Choosing N-representability conditions beyond P, Q and G: 10 electrons in 8 orbitals of the molecule S=CS with its S1–C bond stretched to 3.40 Å

The molecule CH₂S₂ (SMILES S=CS, with its heavy atoms numbered from the left), with its S1–C bond stretched from 1.62 to 3.40 Å. It lies in the xy plane. Bond lengths in Å: C–S3 1.73; C–H4 1.08. We keep 10 electrons in 8 localized RHF/cc-pVDZ orbitals, and freeze the other 30. Filled in the mean field: 1 = sp(C), 2 = σ(C–H4), 3 = s(S1), 4 = pz(S1), 5 = p(S1). Empty: 6 = πz*(C–S3), 7 = p′(S1), 8 = σ*(C–H4).

H = Σ h_pq E_pq + ½ Σ (pq|rs)(E_pq E_rs − δ_qr E_ps), where E_pq = a_p†a_q + b_p†b_q, and a and b annihilate up and down electrons. Our bounds are for this finite model, defined by these rounded integrals, with h_pq = h_qp, (pq|rs) = (qp|rs) = (rs|pq) and all others zero. Repulsion integrals under 3 were replaced by their mean field. All energies are in millihartree.
h11 = −2983, h22 = −3094, h33 = −3713, h44 = −3127, h55 = −3127, h66 = −2596, h77 = −3179, h88 = −2195, h12 = −166, h13 = −17, h15 = 1, h17 = −31, h18 = −23, h23 = 1, h25 = −1, h27 = 28, h28 = −258, h35 = −5, h37 = −105, h46 = 12, h78 = 5
(11|11) = 611, (11|22) = 420, (11|33) = 183, (11|44) = 178, (11|55) = 177, (11|66) = 498, (11|77) = 208, (11|88) = 433, (22|22) = 712, (22|33) = 137, (22|44) = 135, (22|55) = 135, (22|66) = 471, (22|77) = 152, (22|88) = 640, (33|33) = 526, (33|44) = 476, (33|55) = 476, (33|66) = 147, (33|77) = 472, (33|88) = 138, (44|44) = 472, (44|55) = 419, (44|66) = 145, (44|77) = 417, (44|88) = 135, (55|55) = 472, (55|66) = 145, (55|77) = 417, (55|88) = 136, (66|66) = 544, (66|77) = 166, (66|88) = 460, (77|77) = 466, (77|88) = 154, (88|88) = 633
(12|12) = 20, (16|16) = 63, (17|17) = 18, (18|18) = 32, (26|26) = 38, (28|28) = 151, (34|34) = 104, (35|35) = 104, (37|37) = 101, (45|45) = 26, (47|47) = 26, (57|57) = 26, (68|68) = 26
(11|12) = 24, (11|17) = −67, (11|18) = −18, (11|28) = 101, (11|37) = 33, (11|46) = 5, (11|78) = 4, (22|12) = 12, (22|17) = −47, (22|18) = 43, (22|27) = 12, (22|28) = 9, (22|35) = 3, (22|37) = 20, (22|46) = 5, (33|12) = 3, (33|17) = 39, (33|18) = −5, (33|27) = −8, (33|28) = 11, (33|46) = −7, (44|12) = 3, (44|17) = 32, (44|18) = −4, (44|27) = −7, (44|28) = 10, (44|46) = −7, (55|12) = 3, (55|17) = 32, (55|18) = −5, (55|27) = −7, (55|28) = 10, (55|46) = −6, (66|12) = 20, (66|17) = −57, (66|27) = 5, (66|28) = 109, (66|37) = 23, (66|46) = 6, (66|78) = 4, (77|12) = 4, (77|17) = 35, (77|18) = −6, (77|27) = −8, (77|28) = 16, (77|37) = 4, (77|46) = −5, (88|12) = 7, (88|17) = −49, (88|18) = 33, (88|27) = 10, (88|28) = −6, (88|37) = 20, (88|46) = 5
(12|17) = −3, (12|18) = 16, (12|27) = −4, (12|28) = 18, (12|78) = −3, (13|37) = 12, (14|47) = 3, (15|57) = 3, (16|26) = 28, (16|34) = 3, (16|67) = −9, (16|68) = 20, (17|28) = −16, (18|28) = −13, (18|78) = −5, (26|67) = −3, (26|68) = 28, (28|37) = 3, (28|78) = 5

How cheaply can we bound the energy E of the lowest singlet to within 0.7? The variational 2-RDM (two-electron reduced density matrix) lower bound, or bootstrap, is a semidefinite program. Its unknowns are the one- and two-body moments (expectation values), and it minimizes ⟨H⟩ under conditions that the true state meets. The moments that it finds, the minimizer, need not be those of any state. They can be taken real, and averaged over spin rotations and the changes of orbitals' signs that leave H unchanged. We start with the sum rules ⟨N⟩ = 10, ⟨E_pq N⟩ = 10⟨E_pq⟩ and ⟨S²⟩ = 0, and with ⟨O†O⟩ ≥ 0 for every O that removes two electrons (the P condition), adds two (Q) or moves one (G). At each step we try further conditions, going on to larger ones, up to a limit, if none gains much. We shortlist them by their results, and from that list keep the cheapest that meets the target, or else the cheapest that gains at least nine tenths as much as the best.

For orbital 1, say, α1 = a1†a1, β1 = b1†b1, α1′ = 1 − α1, n1 = E11, m1 = 2 − n1, S1 is its spin, and s1 and d1 project on single and double occupation. A configuration lists the number of electrons in each orbital. The upper bound comes from a trial state, here the lowest singlet eigenvector, at −18903.58. Its main configurations, with their weights rounded down, are 22222000 81.1%, 22202020 9.7%, 22220020 6.3%, 02222200 1.1%, 20222002 0.60%, 02202220 0.15%. Numbers are computed in floating point unless they are called proved. Proved bounds are rounded outwards. Unproved energies and gains can be off by 1 in their last digit, as we round them so that they add up. Working uses the printed numbers, an expectation value given without working uses the unrounded moments, and a 0 may be a small number rounded.

Step 1. P, Q and G give −18913.85, which leaves a gap of 10.27. We show a few of the moments, rounded, in units of 10⁻⁴. We mostly pick ones that differ a lot from the trial state's, or that a test below depends on.
moment | meaning | trial state | minimizer
d8 | σ*(C–H4) doubly occupied | 82 | 127
n6 | electrons in πz*(C–S3) | 332 | 3660
S4·S6 | spin correlation of pz(S1) and πz*(C–S3) | −5 | −1664
S6·S8 | spin correlation of πz*(C–S3) and σ*(C–H4) | 0 | 20
E21 | an electron from sp(C) to σ(C–H4) | −15 | 824
E71 | an electron from sp(C) to p′(S1) | −7 | 2047
E62E86 | electrons from σ(C–H4) to πz*(C–S3) and from πz*(C–S3) to σ*(C–H4) | 1 | −491
Against the trial state, the minimizer changes the terms of H that move no electrons by +42.1. Among the others, it saves most on moving an electron from sp(C) to p′(S1) (−30.8), then an electron from sp(C) to σ(C–H4) (−15.5).
With K = n6 + n7 + n8 electrons excited, ⟨K(K − 1)⟩/⟨K⟩ would be 1 for double excitations alone. It is 1.09 in the trial state and 1.41 in the minimizer, whose excitations come in larger bunches.

To find the numbered tests, we scan thousands of simple inequalities at the minimizer, and pick a few that it breaks, favouring short ones with a large estimated gain.

(1) W = S7·S8 − 2 S6·S8 vanishes unless σ*(C–H4) has an unpaired electron. If only orbital 7 has one too, W ≥ −¾, and if only 6 has, W ≥ −½. If both have, W is −¼ in the quartet and ¼ ± ½√7 in the doublets. So, rounding down, W ≥ −(9/8) s8.
⟨(9/8) s8 + S7·S8 − 2 S6·S8⟩ = (9/8)(5) + (−25) − 2(20) ≈ −59, which is impossible. The trial state gives 7.4.

(2) The spin of πz*(C–S3) can couple to σ*(C–H4) only while that holds one electron, and S6·S8 is −¾ in a singlet and ¼ in a triplet. So S6·S8 ≤ ¼ s8.
⟨¼ s8 − S6·S8⟩ = ¼(5) − 20 = −18.75, which is impossible. The trial state gives 1.8.

Erdahl's T2 condition is ⟨O†O + OO†⟩ ≥ 0 for any sum O of products of a creator followed by two annihilators. The three-body terms cancel.
(3) This tests the amplitude for moving an electron from σ(C–H4) to σ*(C–H4) with the T2 operators u = b8†b6a8, v = b8†a2b6 and w = b8†b2a6, writing (u,v) for ⟨u†v + vu†⟩.
(u,u) = ⟨β6α8β8′ + β6′α8′β8⟩ = ⟨β8 + β6α8 − β6β8 − α8β8⟩ = 130 + 72 − 85 − 127 = −10, which is already impossible
(v,v) = ⟨α2β6β8′ + α2′β6′β8⟩ = ⟨β6 − α2′β6 + α2′β8 − β6β8⟩ = 1830 − 174 + 126 − 85 = 1697
(w,w) = ⟨β2α6β8′ + β2′α6′β8⟩ = ⟨α6 − β2′α6 + β2′β8 − α6β8⟩ = 1830 − 174 + 128 − 72 = 1712
(u,v) = ⟨−a8†a2β6 + a8†a2β8⟩ = −(−116) + (−1) = 115
(u,w) = ⟨a8†b6†b2a6⟩ = −181
(v,w) = ⟨−a2†b6†b2a6⟩ = 38
For O = 11u − v + w, (O,O) = 121(−10) + 1697 + 1712 − 22(115) + 22(−181) − 2(38) = −4389, which is impossible. The trial state gives 810.

T1 is like T2, but for products of three annihilators. T2′ extends T2 by letting each of its two squares add its own single annihilators, on any of the same orbitals, to O. Braces limit O to some orbitals. Three sets in braces give the orbitals for each of O's three factors. We can ask that a few orbitals have a positive reduced density matrix, with only the electron numbers and spins that the other orbitals can complete. Its higher moments are new unknowns, shared with any other condition on those orbitals.
A condition's cost is its number of Lagrange multipliers: one for an equation or inequality, and r(r + 1)/2 for each spin block with r rows, which makes 6304 for P, Q and G. Its least eigenvalue is that of its matrix at the current minimizer, in the moments' units, with a row for each distinct product of operators. Its gain is the rise in the bound when we add it and solve again. A density matrix has a row for each allowed state. Higher moments are chosen to make the least eigenvalue as large as possible, even where kept conditions share them.
To search for good orbitals for a type of condition, we estimate the gains of many choices, solve with up to three of the most promising, and list the best. Other candidates may just take the orbitals of a numbered test. In all we solve with 15 conditions, and list 10.
condition | cost | least eigenvalue | gain
(2) alone | 1 | – | 0.05
(1) alone | 1 | – | 0.04
(3) with any coefficients | 6 | −38 | 0.38
(2) for every choice of orbitals | 56 | – | 0.09
T1 on {6,8}{1,6,8}{1,2,7,8} | 328 | −250 | 4.23
(1) for every choice of orbitals | 336 | – | 0.07
T2′ on {2,6,8} | 606 | −72 | 0.98
T1 on {1,2,5,6,8} | 875 | −85 | 3.26
density matrix of {1,2,6,8} | 902 | −3.1 | 5.88
T2 on {1,2,6,7,8}†{1,2,6}{1,2,6} | 1155 | −326 | 2.06
We keep the density matrix of {1,2,6,8}, and the gap falls to 4.39.

Step 2.
moment | meaning | trial state | minimizer
n6 | electrons in πz*(C–S3) | 332 | 2608
m4n7 | holes in pz(S1) times electrons in p′(S1) | 4010 | 5041
n6n7 | electrons in πz*(C–S3) times electrons in p′(S1) | 127 | 3096
S4·S6 | spin correlation of pz(S1) and πz*(C–S3) | −5 | −1129
E71 | an electron from sp(C) to p′(S1) | −7 | 1651
⟨K(K − 1)⟩/⟨K⟩ is 1.32, against 1.09 in the trial state.

(4) This tests the amplitude for moving an electron from sp(C) to p′(S1) with the T2 operators u = b7†a1a6, v = b7†a6a7 and w = b7†a4a7.
(u,u) = ⟨α1α6β7′ + α1′α6′β7⟩ = ⟨α6 − α1′α6 + α1′β7 − α6β7⟩ = 318
(v,v) = ⟨α6α7β7′ + α6′α7′β7⟩ = ⟨β7 + α6α7 − α6β7 − α7β7⟩ = 496
(w,w) = ⟨α4α7β7′ + α4′α7′β7⟩ = ⟨α7 − α4′α7 + α4′β7 − α7β7⟩ = 1245
(u,v) = ⟨−a7†a1α6 + a7†a1β7⟩ = −478
(u,w) = ⟨a4†a7†a6a1⟩ = 502
(v,w) = ⟨a6†a4α7 − a6†a4β7⟩ = −140
For O = 3u + 2v − w, (O,O) = 9(318) + 4(496) + 1245 + 12(−478) − 6(502) − 4(−140) = −2097, which is impossible. The trial state gives 112.

(5) X = α4′ + β4′ + α5′ + β5′ − β7 takes integer values, so X(X − 1) ≥ 0.
⟨½X(X − 1)⟩ = ⟨β7 + α4′β4′ + α4′α5′ + β4′α5′ + α4′β5′ + β4′β5′ − α4′β7 − β4′β7 + α5′β5′ − α5′β7 − β5′β7⟩ = 2592 + 715 + 2 + 1 + 1 + 2 − 1402 − 1119 + 467 − 682 − 644 = −67, which is impossible. The trial state gives 16.6.

We solve with 13 conditions, and list 8.
condition | cost | least eigenvalue | gain
T2 on {7}†{1,7}{4,6} | 46 | −171 | 0.15
T2′ on {1,3} | 81 | −1.6 | 0.00
density matrix of {1,6,7} | 105 | −12 | 1.20
(5) for every choice of orbitals | 168 | – | 0.05
T1 on {6,8}{1,6,8}{1,2,7,8} | 328 | −186 | 0.61
T2 on {1,2,7}†{1,7}{4,6} | 378 | −252 | 0.27
T1 on {1,2,4,6,7} | 875 | −318 | 1.53
T1 on {1,2,6}{1,2,7}{3,4,6,7} | 1217 | −255 | 1.45
We keep T1 on {1,2,4,6,7}, and the gap falls to 2.86.

Step 3.
moment | meaning | trial state | minimizer
n6 | electrons in πz*(C–S3) | 332 | 1807
m2n7 | holes in σ(C–H4) times electrons in p′(S1) | 63 | 381
S2·S7 | spin correlation of σ(C–H4) and p′(S1) | 0 | −92
S4·S6 | spin correlation of pz(S1) and πz*(C–S3) | −5 | −836
E71 | an electron from sp(C) to p′(S1) | −7 | 1051
⟨K(K − 1)⟩/⟨K⟩ is 1.40, against 1.09 in the trial state.

(6) X = α7 + α8 − α2′ takes integer values, so X(X − 1) ≥ 0.
⟨½X(X − 1)⟩ = ⟨α2′ − α2′α7 − α2′α8 + α7α8⟩ = 153 − 126 − 87 + 23 = −37, which is impossible. The trial state gives 9.3. Mixing in 37/46.3 ≈ 80% of the trial state would repair it, so alone it can close at most that much of the gap.

Doublet or quartet limits O to that spin. The Brillouin conditions are ⟨[H, E_pq]⟩ = 0, which holds in any eigenstate.
We solve with 20 conditions, and list 12. From a long list like this one we also drop some at random, but never the best of all.
condition | cost | least eigenvalue | gain
(6) alone | 1 | – | 0.04
quartet T2 on {5,7}†{1,7}{5,7} | 21 | −204 | 0.14
Brillouin conditions | 28 | – | 0.10
density matrix of {1,5,7} | 105 | −24 | 0.20
density matrix of {2,7,8} | 105 | −2.3 | 0.16
T2′ on {1,5,7} | 606 | −360 | 0.17
T1 on {1,2,6,7,8} | 875 | −53 | 0.55
T1 on {1,2,4}{2,7,8}{6,7,8} | 900 | −51 | 0.34
density matrix of {1,5,6,7} | 902 | −8.5 | 0.70
T1 on {1,2,6}{1,2,7}{3,4,6,7} | 1217 | −1.9 | 0.02
T1 on {1,2,6,7}{2,6,7,8}{1,4,6,7,8} | 2226 | −54 | 0.62
T1 on {1,2,4,6,7,8} | 2695 | −56 | 0.70
The last addition has cut the gain of T1 on {1,2,6}{1,2,7}{3,4,6,7} from 1.45 to 0.02. We keep the density matrix of {1,5,6,7}, and the gap falls to 2.16.

Step 4.
moment | meaning | trial state | minimizer
S1·S7 | spin correlation of sp(C) and p′(S1) | −8 | −455
S4·S6 | spin correlation of pz(S1) and πz*(C–S3) | −5 | −628
E71 | an electron from sp(C) to p′(S1) | −7 | 761
E61E43 | electrons from sp(C) to πz*(C–S3) and from s(S1) to pz(S1) | −14 | −295
E62E43 | electrons from σ(C–H4) to πz*(C–S3) and from s(S1) to pz(S1) | 2 | 193
Against the trial state, the minimizer changes the terms of H that move no electrons by +12.57. Among the others, it saves most on moving an electron from sp(C) to p′(S1) (−8.66), then an electron from sp(C) to σ(C–H4) (−4.92).

(7) This tests the amplitude for moving two electrons from sp(C) and s(S1) to pz(S1) and πz*(C–S3) with the T2 operators u = b3†b1a3, v = b3†b2a3 and w = b3†a4b6.
(u,u) = ⟨β1α3β3′ + β1′α3′β3⟩ = ⟨β3′ + β1′α3′ − β1′β3′ − α3′β3′⟩ = 13 + 8 − 8 − 12 = 1
(v,v) = ⟨β2α3β3′ + β2′α3′β3⟩ = ⟨β3′ + β2′α3′ − β2′β3′ − α3′β3′⟩ = 13 + 5 − 5 − 12 = 1
(w,w) = ⟨β3′α4β6 + β3α4′β6′⟩ = ⟨α4′ − β3′α4′ + β3′β6 − α4′β6⟩ = 1457 − 0 + 11 − 63 = 1405
(u,v) = ⟨−b2†b1α3′ + b2†b1β3′⟩ = −3 + 3 = 0
(u,w) = ⟨−a4†b6†b1a3⟩ = 88
(v,w) = ⟨−a4†b6†b2a3⟩ = −49
For O = 16u − 9v − w, (O,O) = 256(1) + 81(1) + 1405 − 288(0) − 32(88) + 18(−49) = −1956, which is impossible. The trial state gives 926. So alone it can close at most 1956/2882 ≈ 68% of the gap.

We solve with 6 conditions, and list 5.
condition | cost | least eigenvalue | gain
(7) alone | 1 | – | 0.03
T2 on {3}†{3,6}{1,2,4} | 99 | −7.1 | 0.07
T1 on {2,7,8}{1,2,4,6}{1,2,4,6,8} | 1786 | −34 | 0.45
T1 on {1,2,4,6,7,8} | 2695 | −34 | 0.59
T2 on {4,7,8}†{6,7,8}{1,2,4,7} | 2976 | −41 | 0.12
We keep T1 on {1,2,4,6,7,8}, and the gap falls to 1.57.

Step 5.
moment | meaning | trial state | minimizer
S1·S7 | spin correlation of sp(C) and p′(S1) | −8 | −371
S4·S6 | spin correlation of pz(S1) and πz*(C–S3) | −5 | −489
E31 | an electron from sp(C) to s(S1) | 7 | 39
E71 | an electron from sp(C) to p′(S1) | −7 | 614
E61E43 | electrons from sp(C) to πz*(C–S3) and from s(S1) to pz(S1) | −14 | −299

(8) This tests the amplitude for moving two electrons from sp(C) and s(S1) to pz(S1) and πz*(C–S3) with the T2′ operators u = b3†b1a3, v = b3†a4b6 and w = β1′a3.
(u,u) = ⟨β1α3β3′ + β1′α3′β3⟩ = ⟨β3′ + β1′α3′ − β1′β3′ − α3′β3′⟩ = 13 + 8 − 8 − 12 = 1
(v,v) = ⟨β3′α4β6 + β3α4′β6′⟩ = ⟨α4′ − β3′α4′ + β3′β6 − α4′β6⟩ = 1340 − 0 + 11 − 53 = 1298
(w,w) = ⟨β1′α3 + β1′α3′⟩ = ⟨β1′⟩ = 517
(u,v) = ⟨−a4†b6†b1a3⟩ = 85
(u,w) = ⟨b3†b1 − b3†b1α3′⟩ = 19 − 1 = 18
(v,w) = 0
For O = 20u − v − w, (O,O) = 400(1) + 1298 + 517 − 40(85) − 40(18) + 2(0) = −1905, which is impossible. The trial state gives 960. So alone it can close at most 1905/2865 ≈ 66% of the gap.

We solve with 8 conditions, and list 6.
condition | cost | least eigenvalue | gain
(8) alone | 1 | – | 0.03
Brillouin conditions | 28 | – | 0.02
doublet T1 on {1,8}{1,2,3,5}{1,2,7,8} | 780 | −11 | 0.01
density matrix of {1,2,6,7} | 902 | −0.44 | 0.83
T2 on {1,3,6}†{3,6}{1,2,3,4,7} | 2031 | −9.0 | 0.12
T2′ on {1,3,4,6} | 2928 | −46 | 0.15
We keep the density matrix of {1,2,6,7}, and the gap falls to 0.74.

Step 6.
moment | meaning | trial state | minimizer
S1·S4 | spin correlation of sp(C) and pz(S1) | −3 | −77
S4·S6 | spin correlation of pz(S1) and πz*(C–S3) | −5 | −120
S5·S8 | spin correlation of p(S1) and σ*(C–H4) | 0 | 9
S7·S8 | spin correlation of p′(S1) and σ*(C–H4) | −1 | −14
E71 | an electron from sp(C) to p′(S1) | −7 | 224

(9) W = S7·S8 − 2 S5·S8 vanishes unless σ*(C–H4) has an unpaired electron. If only orbital 7 has one too, W ≥ −¾, and if only 5 has, W ≥ −½. If both have, W is −¼ in the quartet and ¼ ± ½√7 in the doublets. So, rounding down, W ≥ −(9/8) s8.
⟨(9/8) s8 + S7·S8 − 2 S5·S8⟩ = (9/8)(13) + (−14) − 2(9) ≈ −17.4, which is impossible. The trial state gives 7.4. So alone it can close at most 17.4/24.8 ≈ 70% of the gap.

We solve with 9 conditions, and list 6.
condition | cost | least eigenvalue | gain
(9) alone | 1 | – | 0.00
(9) for every choice of orbitals | 336 | – | 0.00
T1 on {2,8}{1,7,8}{1,3,5,8} | 735 | −7.7 | 0.00
density matrix of {1,2,7,8} | 902 | −0.34 | 0.35
T1 on {1,2,3,5,7,8} | 2695 | −11 | 0.00
T2′ on {1,3,4,6} | 2928 | −19 | 0.07
We keep the density matrix of {1,2,7,8}, and the gap falls to 0.39.

These six additions cost 7178, and meet the target. Leaving out each addition in turn would lose 0.32, 0.00, 0.01, 0.03, 0.84 and 0.35. So T1 on {1,2,4,6,7,8}, the costliest that the target can spare, could now be dropped, which would save 2695 and leave a gap of 0.42. For comparison, P, Q and G would leave 2.70 with all of T1 at a cost of 15792, or 0.57 with all of T2′ at a cost of 164856.

For the conditions that we kept, the Lagrange multipliers write H as a constant plus terms with nonnegative expectation values (a sum-of-squares certificate, too long to print). Rounding them and the trial state, checking in exact arithmetic and rounding the result outwards proves −18903.98 ≤ E ≤ −18903.58.
Evaluating the certificate in the trial state shows where the remaining gap is, rounded so as to add up: 0.04 in Q, 0.20 in G, 0.01 in the density matrix of {1,2,6,8}, 0.03 in T1 on {1,2,4,6,7,8}, 0.08 in the density matrix of {1,2,6,7} and 0.03 in the density matrix of {1,2,7,8}. The other conditions have under 0.01 each.